Sturmian bounds for He₂H₆⁹⁺ as an eclipsed trigonal dumbbell

Nucleus 1 (charge 2) is at (0,0,0.8); nucleus 2 (charge 2) is at (0,0,−0.8); nuclei 3–5 (charge 1) are at height z = 1.6, 1.2 from the z axis, at azimuths 0°, 120° and 240°; nuclei 6–8 (charge 1) are at height z = −1.6, 1.2 from the z axis, at azimuths 0°, 120° and 240°. They are held fixed. An electron in ℝ³, at distances r₁, …, r₈ from them, has H = −½Δ − 2/r₁ − 2/r₂ − 1/r₃ − … − 1/r₈ in atomic units. We enclose its ground energy E.

Bounds are rounded outwards (lower ones down, upper ones up), and the ratios Mv/v up for E's lower bound and down for its upper one. Gaps and percentages of −E come from the printed bounds.

The point group D₃h makes the sites within {1,2} and {3–8} equivalent. The table gives the distances Rᵢⱼ, the potential of the other charges Zⱼ, and ⟨H⟩ (rounded up) in each nucleus's own 1s orbital. Distances, overlaps and matrices are shown rounded, but used unrounded.
site | to 1 | to 2 | to 3 | to 4 | to 5 | to 6 | to 7 | to 8 | Σ Zⱼ/Rᵢⱼ | 1s energy
1 | 0 | 1.6 | 1.44 | 1.44 | 1.44 | 2.68 | 2.68 | 2.68 | 4.45 | −6.41
3 | 1.44 | 2.68 | 0 | 2.08 | 2.08 | 3.2 | 3.82 | 3.82 | 3.93 | −4.17
Site 1 gives E ≤ −6.41, and merging all 10 units of charge gives E ≥ −50.

In the inner product of −½Δ + k²/2, k/rᵢ = Σₙ Pᵢₙ/n, where Pᵢₙ projects on the n² Sturmians of shell n about site i (hydrogen orbitals, all with exponent k). So H ≥ −k²/2 exactly when K = Σ ZᵢPᵢₙ/n is at most k (Birman–Schwinger). Past shell N, replacing 1/n by 1/(N+1) raises K and gives a lower bound on E, while replacing it by 0 gives an upper bound. As Σₙ Pᵢₙ = 1, either leaves a finite matrix.

For N = 1, K ≤ 5 + ½Σ ZᵢPᵢ₁, and that sum's nonzero eigenvalues are those of Mᵢⱼ = S(Rᵢⱼ)Zⱼ, with the overlap S(R) = (1+kR)e^(−kR). For a positive v, the top one lies between the least and greatest (Mv)ᵢ/vᵢ (Collatz–Wielandt). At k = 6.1, S(1.44) = 0.0015, S(1.6) = 0.00062 and the rest are under 0.0005. With v = 1 the greatest ratio is 2.006. So K ≤ 5 + 2.006/2 ≤ 6.1, and E ≥ −18.605.
For the upper bound, K ≥ Σ ZᵢPᵢ₁. At k = 2.3, S(1.44) = 0.157, S(1.6) = 0.118, S(2.08) = 0.049, S(2.68) = 0.015, S(3.2) = 0.0053 and S(3.82) = 0.0015. Here are M, with its columns summed over equivalent sites, and a v:
M | 1,2 | 3–8 | v | Mv/v
1 | 2.236 | 0.515 | 4 | 2.364
3 | 0.343 | 1.105 | 1 | 2.477
So K reaches 2.364 ≥ 2.3, and E ≤ −2.645.

More shells, with k tuned, give these bounds in interval arithmetic. Only functions invariant under D₃h are needed, as the ground state is positive.
N | functions | tail 10/(N+1) | lower | upper | gap/(−E) | time
1 | 2 | 5 | −18.1 | −2.7 | 231% | 10 ms
2 | 7 | 10/3 | −11.0 | −3.6 | 111% | 10 ms
3 | 16 | 5/2 | −8.27 | −4.69 | 54% | 10 ms
4 | 31 | 2 | −7.31 | −5.56 | 26% | 10 ms
6 | 83 | 10/7 | −6.82 | −6.36 | 6.9% | 20 ms
8 | 174 | 10/9 | −6.73 | −6.56 | 2.6% | 40 ms
12 | 514 | 10/13 | −6.683 | −6.636 | 0.71% | 0.2 s
16 | 1137 | 10/17 | −6.674 | −6.652 | 0.33% | 1.6 s
19 | 1841 | 1/2 | −6.671 | −6.656 | 0.23% | 4.3 s
From N = 12 to 19 the gap falls like N^−2.5. The upper bound passes site 1's −6.41 by N = 8. An uncertified Ritz calculation in 398 Gaussians gives −6.665.

A cut only misprices the weight beyond it. Here, uncertified, are the N = 19 trial state's weights ⟨Pᵢₙ⟩ in percent, the Gaussians' ⟨1/rᵢ⟩ = −∂E/∂Zᵢ, and the same derivative of the N = 2 lower bound.
site | n=1 | 2 | 3 | 4 | 5 | 6 | n>6 | ⟨1/rᵢ⟩ | at N=2
1 | 37.1 | 19.3 | 14.1 | 14.9 | 8.4 | 2.4 | 3.8 | 1.36 | 3.08
3 | 0.6 | 3.9 | 14.4 | 25.2 | 20.8 | 12.1 | 23.0 | 0.525 | 1.54
So ⟨−½Δ⟩ ≈ −6.665 + 4×1.36 + 6×0.525 ≈ 1.9. Cutting only some sites from 12 shells to 2 drops the lower bound from −6.683 to −9.448 for {3–8} (42% of −E) and −7.136 for {1,2} (6.8%).